O(2) quantum rotors on the hyperkagome lattice

Each site of the infinite hyperkagome lattice (corner-sharing triangles in three dimensions) has a unit vector n with 2 components, whose squared angular momentum L² has levels l². A site has 4 neighbours.
H = ½ Σ L_i² − 0.1 Σ_⟨ij⟩ n_i·n_j.
Bound the ground-state energy per site, e.

Bounds are rounded outwards (lower ones down, upper ones up). Gaps come from the printed bounds.

Write the coupling as −0.2n·γn, where the matrix γ has 1/4 on bonds. Then −1 ≤ γ ≤ 1, and dropping L² gives e ≥ −0.2. Next give each bond the share |γ_ij| of its ends' kinetic energy. Its ground state is rotation invariant, and there it is |γ_ij| times the pendulum L² − 0.4 cos θ, with cos θ = n_i·n_j, which is tridiagonal on the zonal harmonics C_l, since cos θ C_l = ½(C_(l+1) + C_|l−1|). Its off-diagonal entries are negative, so putting any positive numbers in place of the C_l bounds it by the least ratio of a row's value to its C_l. Successive ratios C_l/C_(l−1) = 0.188, 0.0517, 1, 1, … give at least −0.0752. The shares add up to ½ per site, so e ≥ −0.038.

Completing a square gives L_i² ≥ div F_i − F_i² for any tangent field F_i. For a matrix B = b(γ), let F_i be the part of (Bn)_i tangent to the sphere, and s = n_i·(Bn)_i. Then L_i² ≥ B_ii − s + s² − (Bn)_i², and s² − s ≥ −1/4. What is left of H is a quadratic form in unit vectors, which its extreme eigenvalue bounds, so
e ≥ ½ tr b − 1/8 − ½ max(b² + 0.4γ),
with the trace taken per site and the maximum over −1 ≤ γ ≤ 1. Closed walks give tr γ² = 4/4² = 1/4, tr γ³ = 4/4³ = 1/16, tr γ⁴ = 28/4⁴, tr γ⁵ = 60/4⁵ and tr γ⁶ = 260/4⁶, while tr γ = 0.
b = 0.647 − 0.309γ has tr b = 0.647 and b² + 0.4γ = 0.418609 + 0.000154γ + 0.095481γ² ≤ 0.5143, so e ≥ −0.059.
b = 0.664 − 0.33γ − 0.119γ² has tr b = 0.63425 and b² + 0.4γ = 0.440896 − 0.03824γ − 0.049132γ² + 0.07854γ³ + 0.014161γ⁴ ≤ 0.4463, so e ≥ −0.032.
b = 0.661 − 0.308γ − 0.107γ² − 0.053γ³ has tr b ≈ 0.63094 and b² + 0.4γ = 0.436921 − 0.007176γ − 0.04659γ² − 0.004154γ³ + 0.044097γ⁴ + 0.011342γ⁵ + 0.002809γ⁶ ≤ 0.4373, so e ≥ −0.029.
The spherical model's b = √(0.4 − 0.4γ) has tr b ≥ 0.6035 by Gauss quadrature, so e ≥ −0.024, which is the spin-wave energy less 1/8.

From above, independent rotors with |ψ|² = exp(κ cos θ) have ⟨cos θ⟩ = m(κ) = I₁(κ)/I₀(κ) and energy (1/8)κm − 0.2m². No κ that was tried goes below 0. Let h = 0.4γn. The Jastrow state |ψ|² = exp(½β Σ n·h) has, by parts, the energy ((1/8)β − ½)⟨n·h⟩. Take β = 1.9. Given the neighbours, n·h has the mean |h|m(β|h|). As m(x)/x falls, |h| ≤ 0.4, and ⟨h²⟩ ≥ 0.04 by Griffiths' inequality, ⟨n·h⟩ ≥ 0.1m(0.76) ≥ 0.03549, and e ≤ −0.009. If |ψ|² is the distribution of the directions of correlated Gaussian vectors, the bound is only −0.006.

The table collects the lower bounds, by the degree of b. Gaps to −0.009 are relative to the best trial state's |e|, 0.009.
method | e ≥ | gap | seconds
single bonds | −0.038 | 322% | –
degree 1 | −0.059 | 556% | 0.005
degree 2 | −0.032 | 256% | 0.008
degree 3 | −0.029 | 222% | 0.01
degree 5 | −0.025 | 178% | 0.02
degree 8 | −0.024 | 167% | 0.07
square root | −0.024 | 167% | 0.09
So −0.024 ≤ e ≤ −0.009. Second-order perturbation theory gives −(2 × 0.01)/2 ≈ −0.010, which isn't excluded. Spin waves give −0.2 + 1/2 × 0.604 ≈ 0.10, above a trial state.

With N components, the coupling scaled as N(N − 1), and the better lower bound's gap relative to the size of the upper bound:
N | factor | e ≥ (bonds) | e ≥ (square root) | e ≤ | state | gap
3 | 3 | −0.1118 | −0.0509 | −0.0276 | Jastrow | 84%
5 | 10 | −0.367 | −0.140 | −0.090 | Jastrow | 56%
9 | 36 | −1.304 | −0.447 | −0.351 | Gaussian | 27%
16 | 120 | −4.324 | −1.407 | −1.230 | Gaussian | 14%
32 | 496 | −17.79 | −5.62 | −5.25 | Gaussian | 7.0%